Anharmonic zero-point energy of BeH₂

In dimensionless normal coordinates q ∈ ℝ⁴, without rotational and Coriolis terms, model BeH₂ by H = Σωᵢ(pᵢ² + qᵢ²)/2 + V₃ + V₄ + 0.8Σqᵢ⁶, with pᵢ = −i∂ᵢ. In cm⁻¹, ω₁ = 2246 (Be–H stretch), ω₂ = 2028 (Be–H stretch), ω₃ = 723 (bend) and ω₄ = 723 (bend), and

V₃ = −423q₁²q₂ − 125q₂³ + 175(q₂q₃² + q₂q₄²),
V₄ = 14q₁⁴ + 78q₁²q₂² − 66(q₁²q₃² + q₁²q₄²) + 12q₂⁴ − 52(q₂²q₃² + q₂²q₄²) + 9.5(q₃⁴ + q₄⁴) + 19q₃²q₄².

These are the leading terms, rounded, of a fit to B3LYP/def2-TZVPP gradients, and the sextic wall is added by hand. Bound the lowest eigenvalue E. All claims are about this model, not about experiment.

Bounds, including any figure marked "at least", are rounded outwards (lower ones down, upper ones up), and the threshold for t is rounded up. Widths and percentages come from the printed numbers.

The wall is needed. Without it, the potential along q = t(0, −1, 1, 0) is 1375.5t² − 50t³ − 30.5t⁴, negative beyond t = 5.95, so a wave packet moved out there has arbitrarily low energy.

The harmonic ground state has energy 2860, plus ¾(14 + 12 + 19) + ¼(78 − 132 − 104 + 19) = −1 from V₄ and 6 from the wall. So E ≤ 2865. At second order, V₃'s mean slopes lower this by 224²/4056 = 12.37, and its three-quantum states by 13.19 (6.86 from q₁²q₂). The result, 2839.44, is no bound.

For polynomials Wᵢ(q), ‖(∂ᵢ + Wᵢ)ψ‖² ≥ 0 says that pᵢ² ≥ ∂ᵢWᵢ − Wᵢ². So E ≥ L if the potential plus Σωᵢ(∂ᵢWᵢ − Wᵢ²)/2 − L is a sum of squares. A semidefinite program finds W and Gram matrices of sizes 10, 6, 6, 2, 6, 2, 2 and 1, which are then made exact and checked. The slack is the distance from L to the best upper bound, 2840.19, relative to the 24.8 by which the harmonic state lies above that.

terms in Wᵢ | coefficients | L | slack | time
linear | 5 | 1754.2 | 4380% | 100 ms
linear, and qᵢ², qᵢ³ | 10 | 2492.6 | 1400% | 200 ms
any quadratic (without qᵢ³) | 12 | 2311.0 | 2130% | 100 ms
cubic in qᵢ and one other mode | 28 | 2832.7 | 30% | 200 ms
any cubic | 28 | 2832.7 | 30% | 200 ms

Ritz's method gives E ≤ 2852.87 with up to 2 quanta (15 states), 2840.33 with up to 4 quanta (70 states), 2840.21 with up to 6 quanta (210 states) and 2840.19 with up to 14 quanta (3060 states).

The last certificate's largest terms are

W₁ ≈ 0.994q₁ − 0.132q₁q₂ − 0.014q₁q₃² − 0.014q₁q₄² + 0.007q₁q₂²
W₂ ≈ 0.996q₂ − 0.091 − 0.06q₂² − 0.059q₁² + 0.042q₃²
W₃ ≈ 0.99q₃ + 0.123q₂q₃ − 0.043q₁²q₃ − 0.028q₂²q₃ + 0.014q₃³
W₄ ≈ 0.99q₄ + 0.123q₂q₄ − 0.043q₁²q₄ − 0.028q₂²q₄ + 0.014q₄³

To first order, −423q₁²q₂ calls for 2·(−423)/6520 = −0.13 as the coefficient of q₁q₂ in W₁; the optimum has −0.13. The dual program is a relaxation: it minimizes the energy over moments of q that obey just these inequalities. The next table gives the fall in L when one Wᵢ alone is kept linear, and uncertified moments for linear W / cubic W / the best Ritz state.

mode | loss | ⟨q⟩ | ⟨q²⟩ | ⟨q⁴⟩
1 (2246) | 210 | 0 | 0.749 / 0.517 / 0.512 | 18.72 / 0.71 / 0.79
2 (2028) | 230 | −0.010 / 0.110 / 0.107 | 0.795 / 0.530 / 0.523 | 11.49 / 0.77 / 0.83
3 (723) | 4.3 | 0 | 0.987 / 0.508 / 0.504 | 16.88 / 0.79 / 0.75
4 (723) | 4.3 | 0 | 0.987 / 0.508 / 0.504 | 16.88 / 0.79 / 0.75

Of the first row's slack, the second row (one-mode terms) removes 68%, and the fourth (those and pairs of modes) 99.31%. For this model of BeH₂, 2832.7 ≤ E ≤ 2840.19, a width of 0.26% of E. The harmonic value 2860 is too high by at least 19, and the second-order one is not excluded. With the wall raised from 0.8, the same methods give [2842, 2853] (width 11) at 2.4 and [2868, 2891] (width 23) at 8.

Gaps and ratios use the printed bounds unless stated. Intermediate decimals and uncertified values are each rounded from full precision, but the second-order result uses the printed terms. The final lower bound is the row 'any cubic', and needs its whole certificate, not just the terms printed.